Lattice gas on a chain with the infinite-range repulsion 1296/r⁴, altered at short range

Each site of an infinite chain holds at most one classical particle, and every pair at distance r costs V(r) = 1296/r⁴, except that V(2) = 16 and V(3) = 81. Bound the least energy per site, E₀, over all configurations of density θ = 3/11, 1/3, 5/9 or 5/7.

Bounds, including those on the terms of a sum, are rounded outwards (lower ones down, upper ones up). Gaps come from the printed bounds.

Number the particles along the chain. The distance from one to its k-th successor is an integer with mean k/θ. If a potential U is convex, Jensen's inequality says that it costs least when that distance takes only the two nearest integers. Summing over k gives Hubbard's lower bound.

Here V = 1296, 16, 81, 81/16, 2.0736, 1, … is not convex, as its second difference is −2255/16 at r = 3. The greatest convex U below V differs from it in U(3) = 337/32.

Another bound treats distances below R exactly, by a linear program over the frequencies of R-site windows. The positive tail can be dropped, or kept as a convex potential by extending it linearly inwards. For R = 4 the extension is 14.0292, 11.0403 and 8.0514 at r = 1, 2 and 3, which leaves 1281.9708, 4.9597 and 72.9486 for the windows. Hubbard's bound on the convex part is then added to theirs.

At θ = 3/11, k = 1 to 3 cost at least (U(3) + 2U(4))/3 ≥ 6.8854, (2U(7) + U(8))/3 ≥ 0.4653 and U(11) ≥ 0.0885 per particle. Each further 3 in k adds 11 to the distances, and all those terms add at least 0.0540. The sum, times θ, gives E₀ ≥ 2.0436. The most even pattern, 10010001000 repeated, has E ≤ 8.4499. Domains that repeat 1000 on 2/11 and 101000100010001000 on 9/11 of the chain do better, with E ≤ 2.0676. So Hubbard's bound leaves a gap of 1.2% of that energy. The table gives the lower bounds from windows, with their gaps.

R | tail dropped | tail kept
4 | 0.7272 (65%) | 2.0436 (1.2%)
6 | 1.8778 (9.2%) | 2.0436 (1.2%)
8 | 1.9687 (4.8%) | 2.0651 (0.12%)
10 | 2.0262 (2.0%) | 2.0651 (0.12%)

So 2.0651 ≤ E₀ ≤ 2.0676.

At θ = 1/3, k = 1 costs at least U(3) ≥ 10.5312 per particle. Each further step in k adds 3 to the distances, and all those terms add at least 1.3171. The sum, times θ, gives E₀ ≥ 3.9494. The most even pattern, 100 repeated, has E ≤ 27.4391. Repeating 101000 does better, with E ≤ 3.9585. So Hubbard's bound leaves a gap of 0.23%.

R | tail dropped | tail kept
4 | 2.6666 (33%) | 3.9494 (0.23%)
6 | 3.5104 (11%) | 3.9494 (0.23%)
8 | 3.8437 (2.9%) | 3.9494 (0.23%)
10 | 3.8964 (1.6%) | 3.9579 (0.015%)

So 3.9579 ≤ E₀ ≤ 3.9585.

At θ = 5/9, k = 1 to 5 cost at least (U(1) + 4U(2))/5 = 272, (2U(3) + 3U(4))/5 = 7.25, (3U(5) + 2U(6))/5 ≥ 1.644, (4U(7) + U(8))/5 ≥ 0.495 and U(9) ≥ 0.197 per particle. Each further 5 in k adds 9 to the distances, and all those terms add at least 0.246. The sum, times θ, gives E₀ ≥ 156.57. The most even pattern, 110101010 repeated, has E ≤ 172.24. Repeating 111010101010101010 does better, with E ≤ 164.68. So Hubbard's bound leaves a gap of 4.9%.

R | tail dropped | tail kept
4 | 161.00 (2.2%) | 164.40 (0.17%)
6 | 163.76 (0.56%) | 164.61 (0.043%)
8 | 164.32 (0.22%) | 164.65 (0.018%)
10 | 164.50 (0.11%) | 164.66 (0.012%)

So 164.66 ≤ E₀ ≤ 164.68.

At θ = 5/7, k = 1 to 5 cost at least (3U(1) + 2U(2))/5 = 784, (U(2) + 4U(3))/5 = 11.625, (4U(4) + U(5))/5 ≥ 4.464, (2U(5) + 3U(6))/5 ≥ 1.429 and U(7) ≥ 0.539 per particle. Each further 5 in k adds 7 to the distances, and all those terms add at least 0.678. The sum, times θ, gives E₀ ≥ 573.38. The most even pattern, 1110110 repeated, has E ≤ 613.66. Repeating 11101110111010 does better, with E ≤ 603.62. So Hubbard's bound leaves a gap of 5.0%.

R | tail dropped | tail kept
4 | 598.14 (0.91%) | 603.58 (0.0066%)
6 | 602.28 (0.22%) | 603.58 (0.0066%)
8 | 603.08 (0.089%) | 603.61 (0.0017%)
10 | 603.35 (0.045%) | 603.61 (0.0017%)

So 603.61 ≤ E₀ ≤ 603.62, which meet to within rounding.

The linear programs took 0.6 s.